Spectral gap of a quantum graph with twelve vertices and 17 wires

The wires are AB, AE, AI, BC, BH, CD, CE, DF, DG, DJ, EH, FG, FK, GJ, HI, HJ, IL of length 1. The Hamiltonian is −d²/dx², with ψ continuous and outgoing slopes that add up to zero at each vertex, so λ₁ = 0. Bound the gap λ₂. Which wire's length matters most?

Bounds are rounded outwards (lower ones down, upper ones up). Percentages and ratios come from the printed bounds.

Cutting FK or IL disconnects the graph, so rearrangement compares it only with an interval of the same length 17 (Nicaise): λ₂ ≥ π²/289 ≥ 0.0341.

From above, take ψ linear on each wire, with A = −7, B = −5, C = −1, D = 6, E = −5, F = 10, G = 8, H = −4, I = −8, J = 4, K = 12, L = −9.

wire | ℓ | ∫ψ′² | ∫ψ | ∫ψ²
AB | 1 | 4 | −6 | 109/3
AE | 1 | 4 | −6 | 109/3
AI | 1 | 1 | −15/2 | 169/3
BC | 1 | 16 | −3 | 31/3
BH | 1 | 1 | −9/2 | 61/3
CD | 1 | 49 | 5/2 | 31/3
CE | 1 | 16 | −3 | 31/3
DF | 1 | 16 | 8 | 196/3
DG | 1 | 4 | 7 | 148/3
DJ | 1 | 4 | 5 | 76/3
EH | 1 | 1 | −9/2 | 61/3
FG | 1 | 4 | 9 | 244/3
FK | 1 | 4 | 11 | 364/3
GJ | 1 | 16 | 6 | 112/3
HI | 1 | 16 | −6 | 112/3
HJ | 1 | 64 | 0 | 16/3
IL | 1 | 1 | −17/2 | 217/3
all | 17 | 221 | −1/2 | 2087/3

With its mean removed, λ₂ ≤ 221/(2087/3 − (−1/2)²/17) = 45084/141913 ≤ 0.3177.

On all such functions, ∫ψ′² − 0.3∫ψ² has the diagonal (2.7, 2.7, 2.7, 3.6, 2.7, 2.7, 2.7, 3.6, 2.7, 2.7, 0.9, 0.9) and the off-diagonals −1.05 for ℓ = 1. Of its pivots 2.70, 2.29, 2.22, 3.10, 1.42, 2.32, 1.43, 1.11, −1.74, 5.54, 0.353, 0.110, one is negative, so these functions' gap exceeds 0.3. The rest of a general ψ vanishes at the vertices, adds its energy without a cross term, and costs at least π². By Cauchy–Schwarz, 1/λ₂ ≤ 1/0.3 + 1/π², so λ₂ ≥ 0.2911. Dividing the wires into equal elements, the same two arguments give:

length | nodes | lower | upper | width/upper | time
1 | 12 | 0.3061 | 0.3160 | 3.1% | 1 ms
1/2 | 29 | 0.3075 | 0.3100 | 0.81% | 1 ms
1/4 | 63 | 0.30783 | 0.30844 | 0.20% | 4 ms
1/8 | 131 | 0.30791 | 0.30807 | 0.052% | 10 ms

On a wire of length ℓ, a solution of energy k² is fixed by its end values, which allows an exact count. The number of levels below k² is Σ⌊kℓ/π⌋ plus the number of negative Gaussian pivots of the vertex matrix with diagonal Σ cot kℓ and off-diagonals −1/sin kℓ.

Here every kℓ is below π, so only the pivots count.

k | pivots, A to L | count
0.55492 | 4.84, 4.10, 3.96, 5.54, 2.48, 4.14, 2.50, 1.72, −4.83, 8.20, 0.556, 4.4×10⁻⁵ | 1
0.55493 | 4.84, 4.10, 3.96, 5.54, 2.48, 4.13, 2.50, 1.72, −4.83, 8.20, 0.556, −0.00012 | 2

The count alone gives 0.307936 ≤ λ₂ ≤ 0.307948, and its lower bound is 9.0 times the first one.

Shortening a wire cannot lower λ₂. Here each in turn loses a length of 1/2.

wire | trial ψ at its vertices | new λ₂ ≥ | new λ₂ ≤ | change of midpoint
HJ | −4, 4 | 0.36598 | 0.36599 | +19%
CD | −1, 6 | 0.35959 | 0.35960 | +17%
BC | −5, −1 | 0.32028 | 0.32029 | +4.0%
CE | −1, −5 | 0.32028 | 0.32029 | +4.0%
DF | 6, 10 | 0.33812 | 0.33813 | +9.8%
GJ | 8, 4 | 0.33076 | 0.33077 | +7.4%
HI | −4, −8 | 0.32789 | 0.32790 | +6.5%
AB | −7, −5 | 0.31946 | 0.31947 | +3.7%
AE | −7, −5 | 0.31946 | 0.31947 | +3.7%
DG | 6, 8 | 0.32240 | 0.32241 | +4.7%
DJ | 6, 4 | 0.31808 | 0.31809 | +3.3%
FG | 10, 8 | 0.33199 | 0.33200 | +7.8%
FK | 10, 12 | 0.33683 | 0.33684 | +9.4%
AI | −7, −8 | 0.32127 | 0.32128 | +4.3%
BH | −5, −4 | 0.31279 | 0.31280 | +1.6%
EH | −5, −4 | 0.31279 | 0.31280 | +1.6%
IL | −8, −9 | 0.32409 | 0.32410 | +5.2%

Among these, the largest rise is 19%, for HJ.